Two-electron density-matrix bounds for the H₅⁻ pyramid at 3 Å, (6e, 5o)

The 5 protons form a square pyramid (apex last), whose edges all have the length 3 Å. H is the Coulomb Hamiltonian of 6 electrons in all 5 orbitals of STO-6G, taken as natural orbitals of the lowest ¹A₁. This finite model is defined by its integrals in double precision, and its lower bounds say nothing about the continuum.

Orbitals (C2v labels; main atomic weights):
1 (a₁): σ; H5 1s 60%, H1/H2/H3/H4 1s 40%
2 (b₁): nonbonding; H1/H3 1s 100%
3 (b₂): nonbonding; H2/H4 1s 100%
4 (a₁): σ*
5 (a₁): σ*; H1/H2/H3/H4 1s 60%, H5 1s 40%

The determinant Φ with occupations |22200⟩ lies at −1.6025 hartree. E is H's lowest singlet eigenvalue, in millihartree (mEh) from there, and −E will be called the correlation energy. How closely does each positivity condition bound E, and what does it forbid?

Energy bounds are rounded outwards (lower ones down, upper ones up). The gaps and percentages that follow come from the printed numbers, and are rounded down where marked ≥.

⟨H⟩ is linear in the one- and two-electron density matrices (the moments), so its minimum under conditions that every state obeys is a lower bound, here certified in interval arithmetic. The minimizing moments are called the optimum. With annihilators a, occupations n = a†a and their total N, ⟨B†B⟩ ≥ 0 for any linear combination B of monomials aa (D), a†a† (Q) or a†a (G). For aaa (T1) or a†aa (T2), the three-electron terms cancel in ⟨B†B + BB†⟩ ≥ 0. The moments are spin-invariant, and obey the sum rules ⟨X(N − 6)⟩ = ⟨XS_z⟩ = 0 for X = 1 or a†a. So the 6 electrons form 6 singlet and 9 triplet pairs, and the 4 holes 3 and 3. The 76 distinct moments fill blocks of these sizes.
operators | A₁ | A₂ | B₁ | B₂
D, Q, spin 0 | 8 | 1 | 3 | 3
D, Q, spin 1 | 3 | 1 | 3 | 3
G, spin 0 | 11 | 2 | 6 | 6
G, spin 1 | 11 | 2 | 6 | 6
T1, spin 1/2 | 14 | 6 | 10 | 10
T1, spin 3/2 | 1 | 3 | 3 | 3
T2, spin 1/2 | 45 | 18 | 31 | 31
T2, spin 3/2 | 15 | 9 | 13 | 13

H couples Φ by V = 179 mEh to a function with occupations |22011⟩ that lies Δ = 219 above it, so those two alone reach about Δ/2 − √(V² + Δ²/4) = −100. Full CI (19 ¹A₁ functions) gives a state Ψ with the leading weights |22200⟩ 0.356, |22011⟩ 0.121, |20211⟩ 0.121, |20022⟩ 0.084, |22020⟩ 0.078, |20220⟩ 0.078 and occupations 1.794, 1.343, 1.343, 0.795, 0.726. With such a weight, Φ may lie well above the Hartree–Fock determinant, which would make relative gaps look smaller. Another singlet lies only about 10 mEh higher, so an optimum may resemble a mixture of states more than Ψ. Ψ proves E ≤ −481.05 and is numerically exact, so a lower bound's gap to that is its own slack. Among cheaper upper bounds, CISD (12 functions) gives −373 and CISDT (16 functions) gives −411.

In the ladder, Pauli caps each spin orbital at one electron. An eigenvalue is the least value of a condition's mean square over B with coefficients of norm 1, and the last column has those below −10⁻⁵ of the next two conditions, at each optimum.
conditions | E ≥ | gap | gap over −E | seconds | eigenvalues
D | −1621 | 1139.95 | 237% | 0.01 | Q −0.68, G −3.0
D+Pauli | −1621 | 1139.95 | 237% | 0.01 | Q −0.68, G −3.0
DQ | −658.9 | 177.85 | 37% | 0.01 | G −1.0, T1 −0.50
DG | −695 | 213.95 | 44% | 0.02 | Q −0.24, T1 −0.18
DQG | −501.02 | 19.97 | 4.2% | 0.02 | T1 −0.099, T2 −0.14
DQG+T1 | −492.28 | 11.23 | 2.3% | 0.03 | T2 −0.059
DQG+T2 | −485.63 | 4.58 | 0.95% | 0.06 | T1 −0.0010
DQG+T1+T2 | −485.63 | 4.58 | 0.95% | 0.07 | –

The D+Pauli optimum violates Q, for example on orbitals 2, 3 [nonbonding]. For B = a†₂↑a†₃↓, B†B = (1−n₂↑)(1−n₃↓) = 1 − n₂↑ − n₃↓ + n₂↑n₃↓ has the mean 0.084 in Ψ, but −0.500 in that optimum. In all, Q closes 84% of the D+Pauli gap. Imposing this inequality alone gives E ≥ −1543, or 8.1% of the gain from Q. All of Q on these 2 orbitals gives E ≥ −1436, or 19% of that gain.

The DQ optimum violates G, for example on orbitals 2 [nonbonding] and 4, 5 [σ*]. Take B₁ = a†₂↑a₄↑ and B₂ = a†₅↓a₂↓.
rounded mean of | Ψ | DQ
B₁†B₁ = (1−n₂↑)n₄↑ = n₄↑ − n₂↑n₄↑ | 0.241 | 0.250
B₂†B₂ = n₂↓(1−n₅↓) = n₂↓ − n₂↓n₅↓ | 0.498 | 0.206
B₁†B₂ = a†₄↑a₂↑a†₅↓a₂↓ = a†₄↑a†₅↓a₂↓a₂↑ | 0.214 | 0.681
In the last column the cross term's size exceeds the Cauchy–Schwarz limit √(0.250×0.206) = 0.227. For B = B₁ − B₂, ⟨B†B⟩ = 0.250 + 0.206 − 2×0.681 = −0.906, against 0.311 in Ψ. In all, G closes 89% of the DQ gap. Imposing this 2×2 block alone gives E ≥ −658.5, or 0.3% of the gain from G. All of G on these 3 orbitals gives E ≥ −593.1, or 42% of that gain.

The DG optimum violates Q, for example on orbitals 1 [σ] and 5 [σ*]. Take B₁ = a†₅↑a†₅↓ and B₂ = a†₁↑a†₁↓.
rounded mean of | Ψ | DG
B₁†B₁ = (1−n₅↑)(1−n₅↓) = 1 − n₅↑ − n₅↓ + n₅↑n₅↓ | 0.511 | 0.327
B₂†B₂ = (1−n₁↑)(1−n₁↓) = 1 − n₁↑ − n₁↓ + n₁↑n₁↓ | 0.090 | 0.106
B₁†B₂ = a₅↓a₅↑a†₁↑a†₁↓ = a†₁↑a†₁↓a₅↓a₅↑ | −0.215 | −0.341
For B = B₁ + B₂, the last column gives ⟨B†B⟩ = 0.327 + 0.106 − 2×0.341 = −0.249, against 0.171 in Ψ. In all, Q closes 91% of the DG gap. Imposing this 2×2 block alone gains next to nothing. All of Q on these 2 orbitals gives E ≥ −683, or 6.2% of the gain from Q.

The DQG optimum violates T1, for example on orbitals 2, 3 [nonbonding] and 4, 5 [σ*]. Take B₁ = a₅↑a₃↓a₂↑, B₂ = a₅↑a₃↑a₂↓ and B₃ = a₄↓a₃↑a₂↑ (braces are anticommutators).
rounded mean of | Ψ | DQG
{B₁†, B₁} = n₂↑n₃↓n₅↑ + (1−n₂↑)(1−n₃↓)(1−n₅↑) = 1 − n₂↑ − n₃↓ − n₅↑ + n₂↑n₃↓ + n₂↑n₅↑ + n₃↓n₅↑ | 0.067 | 0.253
{B₂†, B₂} = n₂↓n₃↑n₅↑ + (1−n₂↓)(1−n₃↑)(1−n₅↑) | 0.067 | 0.253
{B₃†, B₃} = n₂↑n₃↑n₄↓ + (1−n₂↑)(1−n₃↑)(1−n₄↓) | 0.000 | 0.056
{B₁†, B₂} = [n₅↑ + (1−n₅↑)]a†₂↑a†₃↓a₃↑a₂↓ = a†₂↑a†₃↓a₃↑a₂↓ | 0.000 | −0.024
{B₁†, B₃} = [n₂↑ + (1−n₂↑)]a†₃↓a†₅↑a₄↓a₃↑ = a†₃↓a†₅↑a₄↓a₃↑ | 0.000 | 0.131
{B₂†, B₃} = [n₃↑ + (1−n₃↑)]a†₂↓a†₅↑a₄↓a₂↑ = a†₂↓a†₅↑a₄↓a₂↑ | 0.000 | −0.131
For B = B₁ − B₂ − 2B₃, the last column gives ⟨B†B + BB†⟩ = 0.253 + 0.253 + 4×0.056 + 2×0.024 − 4×0.131 − 4×0.131 = −0.270, against 0.134 in Ψ. In all, T1 closes 44% of the DQG gap. Imposing this 3×3 block alone gives E ≥ −499.95, or 12% of the gain from T1. All of T1 on these 4 orbitals gives E ≥ −498.89, or 24% of that gain.

The DQG optimum violates T2, for example on orbitals 2 [nonbonding] and 4, 5 [σ*]. Take B₁ = a†₄↓a₄↑a₂↑ and B₂ = a†₅↓a₄↑a₂↑.
rounded mean of | Ψ | DQG
{B₁†, B₁} = n₂↑n₄↑(1−n₄↓) + (1−n₂↑)(1−n₄↑)n₄↓ = n₄↓ + n₂↑n₄↑ − n₂↑n₄↓ − n₄↑n₄↓ | 0.128 | 0.070
{B₂†, B₂} = n₂↑n₄↑(1−n₅↓) + (1−n₂↑)(1−n₄↑)n₅↓ | 0.106 | 0.068
{B₁†, B₂} = −[n₂↑n₄↑ − (1−n₂↑)(1−n₄↑)]a†₅↓a₄↓ = (1 − n₂↑ − n₄↑)a†₅↓a₄↓ | −0.105 | −0.114
In the last column the cross term's size exceeds the Cauchy–Schwarz limit √(0.070×0.068) = 0.069. For B = B₁ + B₂, ⟨B†B + BB†⟩ = 0.070 + 0.068 − 2×0.114 = −0.090, against 0.024 in Ψ. In all, T2 closes 77% of the DQG gap. Imposing this 2×2 block alone gives E ≥ −500.84, or 1.2% of the gain from T2. All of T2 on these 3 orbitals gives E ≥ −500.64, or 2.5% of that gain.

The DQG+T1 optimum violates T2, for example on orbitals 1 [σ], 2, 3 [nonbonding] and 4 [σ*]. Take B₁ = a†₂↓a₄↑a₃↑, B₂ = a†₂↓a₃↑a₁↑ and B₃ = a†₁↓a₃↑a₂↑.
rounded mean of | Ψ | DQG+T1
{B₁†, B₁} = (1−n₂↓)n₃↑n₄↑ + n₂↓(1−n₃↑)(1−n₄↑) = n₂↓ − n₂↓n₃↑ − n₂↓n₄↑ + n₃↑n₄↑ | 0.245 | 0.187
{B₂†, B₂} = n₁↑(1−n₂↓)n₃↑ + (1−n₁↑)n₂↓(1−n₃↑) | 0.245 | 0.157
{B₃†, B₃} = (1−n₁↓)n₂↑n₃↑ + n₁↓(1−n₂↑)(1−n₃↑) | 0.151 | 0.019
{B₁†, B₂} = −[(1−n₂↓)n₃↑ − n₂↓(1−n₃↑)]a†₄↑a₁↑ = (n₂↓ − n₃↑)a†₄↑a₁↑ | 0.009 | −0.080
{B₁†, B₃} = −[n₃↑ + (1−n₃↑)]a†₁↓a†₄↑a₂↓a₂↑ = −a†₁↓a†₄↑a₂↓a₂↑ | 0.013 | −0.032
{B₂†, B₃} = −[n₃↑ + (1−n₃↑)]a†₁↑a†₁↓a₂↓a₂↑ = −a†₁↑a†₁↓a₂↓a₂↑ | −0.072 | −0.048
For B = B₁ + B₂ + 2B₃, the last column gives ⟨B†B + BB†⟩ = 0.187 + 0.157 + 4×0.019 − 2×0.080 − 4×0.032 − 4×0.048 = −0.060, against 0.876 in Ψ. In all, T2 closes 59% of the DQG+T1 gap. Imposing this 3×3 block alone gives E ≥ −492.26, or 0.3% of the gain from T2. All of T2 on these 4 orbitals gives E ≥ −492.13, or 2.3% of that gain.

The optima's moments, here and above, are uncertified. In this selection, n with no arrow counts both spins, and S is an orbital's spin.
rounded mean of | Ψ | DQG+T1+T2 | DQG+T1 | DQG | DQ
n₁ | 1.794 | 1.560 | 1.576 | 1.694 | 1.826
n₂, n₃ | 1.343 | 1.270 | 1.295 | 1.275 | 1.000
n₄ | 0.795 | 0.889 | 0.880 | 0.727 | 1.000
n₅ | 0.726 | 1.011 | 0.954 | 1.030 | 1.174
a†₄↑a†₄↓a₂↓a₂↑ | −0.244 | −0.146 | −0.153 | −0.230 | 0.000
a†₅↑a†₅↓a₁↓a₁↑ | −0.215 | −0.137 | −0.174 | −0.098 | 0.000
a†₅↑a†₅↓a₂↓a₂↑ | −0.173 | −0.042 | −0.047 | −0.013 | 0.000
S₄·S₅ | −0.181 | −0.129 | −0.086 | −0.028 | −0.929
S₁·S₄ | −0.011 | −0.074 | −0.023 | −0.035 | −0.196

So −485.63 ≤ E ≤ −481.05. CISD provably holds at least 373/501.02 ≥ 74.4% of the correlation energy by DQG, and 373/485.63 ≥ 76.8% by DQG+T1+T2.